Stark shift of 5-methylthiazole at 80 kV/cm

Treat 5-methylthiazole (SMILES Cc1cncs1) as a rigid rotor with principal axes a, b and c, ignoring nuclear spin. Its calculated dipole (B3LYP/def2-SVPD) is 1.79 D along the a axis and 0.99 D along the b axis. With no angular momentum about the field, a state is a function of the field's direction n = (x, y, z) in the frame (a, b, c). In GHz, with its rounded rotational constants, a coupling of 0.5034 per D·kV/cm and L = −i n×∇ on the unit sphere,

H = 5.33 L_x² + 3.15 L_y² + 2.01 L_z² − 72.1x − 39.9y.

Bound its lowest eigenvalue E, and how well 80 kV/cm orients the dipole. All claims are about this model, not about experiment.

Bounds, including derived ones and any figure marked "at least", are rounded outwards (lower ones down, upper ones up), and the field term's minimum is rounded down. Gaps and percentages come from the printed bounds.

The field term alone gives E ≥ −82.4041. To use the kinetic energy, take Barta's bound E ≥ min Hψ/ψ with ψ = exp(k·n). The linear part of this local energy is (5.16k_x − 72.1)x + (7.34k_y − 39.9)y, when k_z = 0, and the rest is −5.33(n×k)_x² − 3.15(n×k)_y² − 2.01(n×k)_z². Cancelling the linear part, with k ≈ (14, 5.44, 0), proves E ≥ −773, worse than before. The better choice k = (2.9, 1.4, 0) has

Hψ/ψ ≈ −57.136x − 29.624y − 3.94x² + 16.321xy − 16.904y² − 36.938z².

Add 36.94(x² + y² + z² − 1), which is zero, and complete the squares:

33(x + 0.2473y − 0.8657)² + 18.02(y − 0.43)² + 0.0017z² − 65.002.

Done in exact fractions, this gives E ≥ −65.01.

From above, k = (3.4, 1.7, 0) has |⟨n⟩| = coth 2|k| − 1/(2|k|) = 0.868467, with |k| = 3.80132, and energy (0.868467/3.80132)(2.58·3.4² + 3.67·1.7² − 72.1·3.4 − 39.9·1.7). Hence E ≤ −62.26.

For a convergent ladder, keep the spherical harmonics up to J, and within the rest replace the field term by its minimum, about −82.4041. That lowers H and leaves only shell J + 1 coupled; higher shells lie above 2.01(J + 2)(J + 3) − 82.4041. At J = 0 the coupled levels solve E = −72.1²/[3(−77.24 − E)] − 39.9²/[3(−75.06 − E)], the rest of shell 1 lies at −73.92, and the bound is the least of all these.

J | lower | Ritz (upper) | gap/|E| | time
0 | −100 | 0 | 160% | 7 ms
1 | −92 | −44 | 77% | 6 ms
2 | −79 | −57 | 35% | 6 ms
3 | −66.3 | −61.4 | 7.9% | 8 ms
4 | −62.65 | −62.27 | 0.61% | 9 ms
5 | −62.414 | −62.389 | 0.040% | 7 ms
6 | −62.4015 | −62.4003 | 0.0019% | 10 ms
7 | −62.401020 | −62.400978 | 6.7×10⁻⁵% | 10 ms
8 | −62.401006 | −62.401004 | 3.2×10⁻⁶% | 20 ms

So the exponentials miss E by 4.2% from below and 0.23% from above, and the ladder passes them at J = 4 and J = 4. Second-order perturbation theory, −(72.1²/5.16 + 39.9²/7.34)/3 = −408, is too low by at least 340. Harmonic libration about the field, with quanta 18.20 and 24.56, gives half their sum less 82.4041, or −61.02, too high by at least 1.3. Taken alone, the dipole along a gives [−54.181, −54.180] and the dipole along b gives [−24.867, −24.866]; their sum is too low by at least 16.

E is concave in the field, and its slope against the relative field is −√(72.1² + 39.9²)⟨cos⟩, for the angle between dipole and field. At 79.2 and 80.8 kV/cm it is at least −61.68441 and −63.11815, against at most −62.401 midway. So (−61.68441 + 62.401)/0.01 ≤ √(72.1² + 39.9²)⟨cos⟩ ≤ (−62.401 + 63.11815)/0.01, and for 5-methylthiazole ⟨cos⟩ lies in [0.86960, 0.87029]. The last Ritz state has ⟨n⟩ = (0.777, 0.393, 0), uncertified, for a dipole along (0.875, 0.484, 0). The next eigenvalue of this H, 5.16 above E without a field, lies in [−42.03508, −42.03503] by the last row's matrices, which is 20.3659 to 20.3660 above it.

Gaps and ratios use the printed bounds unless stated. Intermediate decimals and uncertified values are each rounded from full precision. The comparisons with E use the table's best bounds, which are tighter than the worked exponentials'.